A local average in the hard-core lattice gas on a three-dimensional net with coordination 4 and 6

The infinite net has sites A, B and C in each cell (x,y,z). The bonds are A–A(0,1,0), A–A(0,0,1), A–B, A–C(−1,0,0), B–B(0,0,1), B–C, C–C(0,1,0), C–C(0,0,1) and their translates, where a bare letter means cell 0. Each site holds n = 0 or 1 particles. The Boltzmann weight has a factor (1 − nᵢnⱼ) for each bond and (1/3)^nᵢ for each site. Bound ⟨nᵢ⟩ on site B, averaged over the lattice's symmetries, in any periodic Gibbs state.

Bounds are rounded outwards (lower ones down, upper ones up), and the gaps between them come from the printed numbers.

Averaging over lattice symmetries keeps a state Gibbs. In a Gibbs state any finite set of free sites has Boltzmann probabilities given its boundary (the Dobrushin–Lanford–Ruelle equations), but the boundary's distribution is unknown. So any quantity's average lies between its least and greatest conditional mean, and terms that average to zero by symmetry may be added to it first. The tables give these conditional means, with one boundary state for each distinct row of means, and in each ⟨X⟩ is the wanted average. Boundary states that break an exclusion, or leave the free sites no allowed state, cannot occur and are left out.

Let site 0 = B be free, with the boundary 1 = A, 2 = B(0,0,1), 3 = B(0,0,−1), 4 = C. Take X = n₀ and Y = (n₂ + n₃)/2. By symmetry ⟨X⟩ = ⟨Y⟩.
boundary | odds 0:1 | X | Y | X − (X − Y) | X − (1/5)(X − Y)
0000 | 3:1 | 1/4 | 0 | 0 | 1/5
0001 | 1:0 | 0 | 0 | 0 | 0
0010 | 1:0 | 0 | 1/2 | 0.500 | 0.100
0110 | 1:0 | 0 | 1 | 1.000 | 1/5
X − (X − Y) is least at 0000 and 0001, so ⟨X⟩ ≥ 0. X − (1/5)(X − Y) is greatest at 0000 and 0110, so ⟨X⟩ ≤ 1/5.

Let sites 0 = A and 1 = B be free, with the boundary 2 = A(0,1,0), 3 = A(0,−1,0), 4 = A(0,0,1), 5 = A(0,0,−1), 6 = C(−1,0,0), 7 = B(0,0,1), 8 = B(0,0,−1), 9 = C. Take X = n₁, Y = (n₇ + n₈)/2, V = n₀ and W = n₉. By symmetry ⟨X⟩ = ⟨Y⟩ and ⟨V⟩ = ⟨W⟩.
boundary | odds 00:01:10 | X | Y | V | W | X − (8/27)(X − Y) − (4/27)(V − W) | X − (1/5)(X − Y)
00000000 | 3:1:1 | 1/5 | 0 | 1/5 | 0 | 1/9 | 0.160
00000001 | 3:0:1 | 0 | 0 | 1/4 | 1 | 1/9 | 0
00000010 | 3:0:1 | 0 | 1/2 | 1/4 | 0 | 1/9 | 0.100
00000011 | 3:0:1 | 0 | 1/2 | 1/4 | 1 | 0.259 | 0.100
00000110 | 3:0:1 | 0 | 1 | 1/4 | 0 | 0.259 | 1/5
00000111 | 3:0:1 | 0 | 1 | 1/4 | 1 | 0.407 | 1/5
00001000 | 3:1:0 | 1/4 | 0 | 0 | 0 | 0.176 | 1/5
00001001 | 1:0:0 | 0 | 0 | 0 | 1 | 0.148 | 0
00001010 | 1:0:0 | 0 | 1/2 | 0 | 0 | 0.148 | 0.100
00001011 | 1:0:0 | 0 | 1/2 | 0 | 1 | 0.296 | 0.100
00001110 | 1:0:0 | 0 | 1 | 0 | 0 | 0.296 | 1/5
00001111 | 1:0:0 | 0 | 1 | 0 | 1 | 0.444 | 1/5
X − (8/27)(X − Y) − (4/27)(V − W) is least at 00000000, 00000001 and 00000010, so ⟨X⟩ ≥ 1/9. X − (1/5)(X − Y) is greatest at 00000110, 00000111 and three other rows, so ⟨X⟩ ≤ 1/5.

Let sites 0 = B and 1 = B(0,0,1) be free, with the boundary 2 = A, 3 = B(0,0,−1), 4 = C, 5 = A(0,0,1), 6 = B(0,0,2), 7 = C(0,0,1). Take X = (n₀ + n₁)/2 and Y = (n₃ + n₆)/2. By symmetry ⟨X⟩ = ⟨Y⟩.
boundary | odds 00:01:10 | X | Y | X − (X − Y) | X − (1/8)(X − Y)
000000 | 3:1:1 | 1/5 | 0 | 0 | 7/40
000001 | 3:0:1 | 1/8 | 0 | 0 | 0.109
000010 | 3:0:1 | 1/8 | 1/2 | 0.500 | 0.172
001010 | 1:0:0 | 0 | 1/2 | 0.500 | 0.063
001100 | 1:0:0 | 0 | 0 | 0 | 0
010010 | 1:0:0 | 0 | 1 | 1.000 | 0.125
X − (X − Y) is least at 000000, 000001 and 001100, so ⟨X⟩ ≥ 0. X − (1/8)(X − Y) is greatest at 000000, so ⟨X⟩ ≤ 7/40.

Using every such identity gives a linear program for the boundary states' probabilities. Each row below adds one set of free sites, which replaces any that it contains. Gaps are relative to |⟨nᵢ⟩|, which is 0.146 at the last row's midpoint.
region added | unknowns | ⟨nᵢ⟩ ≥ | ⟨nᵢ⟩ ≤ | gap | time
each single site | 45 | 0.107 | 0.200 | 64% | 0.02 s
B, B(0,0,1) | 50 | 0.107 | 0.165 | 40% | 0.02 s
A, B | 86 | 0.122 | 0.156 | 23% | 0.02 s
C(−1,0,0), A | 162 | 0.122 | 0.156 | 23% | 0.04 s
B, B(0,0,1), B(0,0,2) | 185 | 0.128 | 0.156 | 19% | 0.05 s
B(0,0,−1), A, B | 329 | 0.137 | 0.156 | 13% | 0.1 s
B, B(0,0,1), B(0,0,2), B(0,0,3) | 370 | 0.137 | 0.155 | 12% | 0.1 s
B, B(0,0,1), B(0,0,2), B(0,0,3), B(0,0,4) | 493 | 0.137 | 0.155 | 12% | 0.2 s
B, B(0,0,1), B(0,0,2), B(0,0,3), B(0,0,4), B(0,0,5) | 769 | 0.137 | 0.155 | 12% | 1 s
B, B(0,0,1), B(0,0,2), B(0,0,3), B(0,0,4), B(0,0,5), B(0,0,6) | 1,531 | 0.137 | 0.155 | 12% | 6 s

In row 7, the range is [0.000, 0.201] from one region and its own symmetries alone, [0.118, 0.163] with identities between single sites and [0.137, 0.155] with those between pairs. Using translations as the only lattice symmetry gives [0.133, 0.155]. The largest shifts, in total variation, that each neighbour alone can cause in a site's distribution sum to as much as 6×1/4 = 1.50, so Dobrushin's criterion does not apply. With the weight (1/3)^(nᵢ) changed to w^(nᵢ), row 7 gives [0.079, 0.083] at w = 1/8, [0.105, 0.114] at w = 1/5, [0.162, 0.193] at w = 1/2 and [0.179, 0.222] at w = 2/3.